Grand potential of free fermions on the triangular lattice with two types of bond at T = 1

The infinite triangular lattice has sites A and B in each cell (r₁,r₂). With a bare letter meaning cell 0, the bonds of type 1 are the translates of A–A(0,1), A–B, A–B(0,−1) and B–B(0,1); those of type 2 are the translates of A–B(−1,0) and A–B(−1,−1). Spinless fermions hop with the one-particle matrix h, whose elements are −3 on type 1 and −1 on type 2, with site energies 1 on A and −1 on B measured from the chemical potential. With Boltzmann's constant 1, bound W = −T ln 2 − Ω, where Ω is the grand potential per site.

Bounds are rounded outwards (lower ones down, upper ones up), and the gaps between them come from the printed numbers.

Over h's eigenvalues ε, Ω = ⟨ε⟩/2 − T⟨ln 2cosh(ε/2T)⟩. So W is the mean of g(x) = ln cosh((1/2)√x) over the spectrum of x = h². As a sum of T ln(1 + x/ν²) over Matsubara frequencies ν, g has derivatives of alternating sign. The largest absolute row sum of h is 15, so x ≤ 225.

Summing the squares in a row of hᵏ gives the diagonal of h²ᵏ.
At A, h²: 4×3² + 3×1² = 39; h⁴: 39² + 4×18² + 2×9² + 6×6² + 2×4² + 4×3² = 3263; h⁶: 2×264² + 2×260² + 2×114² + 2×112² + 105² + 2×81² + 2×63² + 4×51² + 2×48² + 2×46² + 10×27² + 4×9² + 2×3² = 384633.
At B, h²: 4×3² + 3×1² = 39; h⁴: 39² + 4×18² + 2×16² + 2×9² + 6×6² + 4×3² = 3743; h⁶: 2×280² + 2×264² + 255² + 2×117² + 2×114² + 2×112² + 2×81² + 2×60² + 4×57² + 2×46² + 10×27² + 4×9² + 2×3² = 484857.

For k = 0, 1, …, the moments mₖ = ⟨xᵏ⟩ begin 1, 39, 3503, 434745, 62943135, 9864059049, 1618604368481. The means of (225 − x)xᵏ begin 186, 5272, 353430, 34874490, 4298146326, 600808917544.

A Gauss, Radau or Lobatto rule replaces the spectrum by a few weighted nodes with the same moments up to order K, fixing none, one or both ends of x's range as nodes. The others are the roots of a polynomial that is orthogonal under the weight which vanishes at those ends. The rule integrates a Hermite interpolant of g, whose remainder has one sign, so rules with a node at 0 give lower bounds and the others upper bounds.
K = 1: Lobatto gives (62/75) g(0) + (13/75) g(225), so W ≥ 1.179.
   Gauss gives g(39), so W ≤ 2.432.
K = 2: Radau gives 0.5658 g(0) + 0.4342 g(3503/39), so W ≥ 1.756.
   Radau gives 0.9458 g(2636/93) + 0.05419 g(225) ≈ 1.867 + 0.369, so W ≤ 2.236.
K = 3: Lobatto gives 0.4772 g(0) + 0.4978 g(67.04) + 0.02500 g(225) ≈ 0 + 1.693 + 0.170, so W ≥ 1.863.
   Gauss, from the roots of 991x² − 149064x + 2342023, gives 0.81549 g(17.823) + 0.1845 g(132.6) ≈ 1.1680 + 0.9344, so W ≤ 2.103.
K = 4: Radau, from the roots of x² − 198.94564x + 6722.0917, gives 0.3669 g(0) + 0.529406 g(43.1456) + 0.1037 g(155.8) ≈ 0 + 1.372 + 0.575, so W ≥ 1.947.
   Radau, from the roots of x² − 121.85x + 1553.5, gives 0.7515 g(14.47) + 0.2362 g(107.4) + 0.01229 g(225) ≈ 0.925 + 1.060 + 0.084, so W ≤ 2.069.

Gaps are relative to the last row's midpoint, W ≈ 2.00, and some odd K are skipped.
K | W ≥ | W ≤ | gap/W
5 | 1.965 | 2.032 | 3.4%
6 | 1.983 | 2.021 | 1.9%
7 | 1.988 | 2.010 | 1.1%
8 | 1.995 | 2.008 | 0.65%
10 | 1.9990 | 2.0032 | 0.21%
12 | 2.0001 | 2.0016 | 0.075%
14 | 2.00063 | 2.00114 | 0.026%
16 | 2.00078 | 2.00097 | 0.0095%
18 | 2.000832 | 2.000902 | 0.0035%
20 | 2.000853 | 2.000879 | 0.0013%
These rules and 20 exact moments took 0.2 s. The high-temperature series begins 39/8 − 3503/192 + 9661/64 − 71335553/43008 ≈ −1521, with growing terms. Over a range of T, K = 8 gives:
T | W ≥ | W ≤
4 | 1.023539 | 1.023541
2 | 1.55641 | 1.55683
1 | 1.995 | 2.008
1/2 | 2.257 | 2.309
1/4 | 2.390 | 2.480

Now reverse the hopping's sign on the A–B(−1,−1) bonds.
At A, h²: 4×3² + 3×1² = 39; h⁴: 39² + 4×18² + 2×9² + 4×6² + 4×3² + 2×2² = 3167; h⁶: 2×262² + 2×252² + 2×102² + 2×81² + 2×76² + 69² + 2×45² + 8×27² + 2×10² + 4×9² + 8×3² = 325017.
At B, h²: 4×3² + 3×1² = 39; h⁴: 39² + 4×18² + 2×14² + 2×9² + 4×6² + 4×3² = 3551; h⁶: 2×278² + 2×252² + 219² + 2×102² + 2×99² + 2×81² + 2×76² + 8×27² + 2×10² + 4×9² + 8×3² = 401049.
The moments become 1, 39, 3359, 363033, 43706175, 5582952009, …, first differing at m₂. With the same K for both models, it takes K = 7 to prove that this raises Ω, by W ≤ 1.982 against the old bound, W ≥ 1.988.